Lowest level of a nonomino with free, hard and attractive walls

A · B C
D E F ·
G H I ·

In the union of these 9 unit squares, a particle has the energy ∫|∇ψ|² + ∮αψ², so that ∂ψ/∂n + αψ = 0 on the boundary. Here α = −1 along the bottom of GHI; α = ∞ (hard, ψ = 0) along the left of B and the bottom of C; and α = 0 (free, or Neumann) on every other wall. Bound the lowest eigenvalue λ, in the continuum, and decide its sign. Which shared edges matter most to the lower bound?

Bounds are rounded outwards (lower ones down, upper ones up). Gaps and losses come from the printed numbers.

Along a straight run of squares, the energy per unit probability is at least the lowest level of an interval with the same length and end coefficients.

direction | runs | length | α at the ends | level ≥
along x | A | 1 | 0, 0 | 0
along x | BC | 2 | 0, ∞ | 0.616
along x | DEF, GHI | 3 | 0, 0 | 0
along y | ADG, BFI | 3 | −1, 0 | −1.010
along y | C | 1 | 0, ∞ | 2.467
along y | EH | 2 | −1, 0 | −1.067

No square's two runs are cheaper than E's, so slicing gives λ ≥ −1.067.

From above, try a piecewise bilinear ψ with these corner values:

 2  2  0  0  0
 3  3  0  0  0
 7  7  6  6  ·
19 19 18 18  ·

Summed over A to I, ∫|∇ψ|² = (6 + 0 + 0 + 96 + 178 + 216 + 864 + 870 + 864)/6 = 1547/3 and ∫ψ² = (228 + 0 + 0 + 948 + 664 + 432 + 6516 + 6060 + 5616)/36 = 5116/9. The integral of ψ² is 3082/3 where α = −1. So λ ≤ −4605/5116 ≤ −0.9001.

Hersch's method gives each shared edge its own number p, and adds p∫ψ² over that edge to the energy on one side and −p∫ψ² on the other, which changes nothing in total. Each square then separates into intervals with these Robin coefficients at their ends (α at walls), and λ is at least the lowest square's level. The table gives each interval's two coefficients and its ground state, with rounded constants and coordinates measured within the square, and adds up the exact levels, each rounded down.

square | x ends: ground state | y ends: ground state | level ≥
A | (0, 0): 1 | (−0.77, 0): cosh(1.01(1−y)) | −1.015
B | (∞, 1.77): sin(2.24x) | (−2.42, 0): cosh(2.46(1−y)) | 5.015 − 6.032 = −1.017
C | (−1.77, 0): cosh(1.86(1−x)) | (∞, 0): sin(πy/2) | −3.454 + 2.467 = −0.987
D | (0, −0.1): cosh(0.322x) | (−0.92, 0.77): cosh(0.949(1−y) + 1.1) | −0.104 − 0.901 = −1.005
E | (0.1, 0.27): cos(0.594x − 0.17) | (−0.96, 0): cosh(1.17(1−y)) | 0.352 − 1.361 = −1.009
F | (−0.27, 0): cosh(0.544(1−x)) | (−1.01, 2.42): sinh(0.845(1−y) + 0.36) | −0.297 − 0.714 = −1.011
G | (0, 0.01): cos(0.0998x) | (−1, 0.92): cosh(1.01(1−y) + 1.5) | 0.009 − 1.026 = −1.017
H | (−0.01, 0.01): exp(−0.01x) | (−1, 0.96): cosh(1.01(1−y) + 1.9) | −0.001 − 1.013 = −1.014
I | (−0.01, 0): cosh(0.100(1−x)) | (−1, 1.01): sinh(0.998(1−y) + 2.6) | −0.011 − 0.997 = −1.008

Hence λ ≥ −1.017, set by B and G. Subdividing tightens this. Each row below uses the optimal p on its grid for the lower bound, and Rayleigh–Ritz with piecewise biquadratic functions for the upper one. The best trial state's kinetic energy is 1.02. Graded parts grow as 1:3:5:… from both ends.

parts per side | numbers p | functions | lower | upper | gap/kinetic energy | time
1 | 10 | 47 | −1.012 | −0.985 | 2.6% | 7 ms
2 equal | 56 | 167 | −1.008 | −0.990 | 1.8% | 20 ms
4 graded | 256 | 623 | −1.0022 | −0.9943 | 0.77% | 40 ms
8 graded | 1088 | 2399 | −0.9993 | −0.9958 | 0.34% | 0.1 s
16 graded | 4480 | 9407 | −0.9979 | −0.9964 | 0.15% | 0.5 s

The attraction pulls λ below zero, which the bilinear trial state is the first to prove.

The undivided squares give −1.012 with optimal p. Here one edge at a time is held at p = 0, a plain Neumann cut, and the others are re-optimized.

edge | size of its best p | λ ≥ | loss
F–I | 1.01 | −1.147 | 0.135
D–G | 0.92 | −1.141 | 0.129
E–H | 0.96 | −1.107 | 0.095
B–F | 2.42 | −1.047 | 0.035
A–D | 0.77 | −1.032 | 0.020
B–C | 1.78 | −1.016 | 0.004
E–F | 0.27 | −1.016 | 0.004
D–E | 0.10 | −1.012 | <0.001
H–I or G–H | 0.01 | −1.012 | <0.001

The largest p, 2.42 at B–F, isn't the most needed: its two squares hold 3.1% of the best trial state, and those of F–I hold 31%.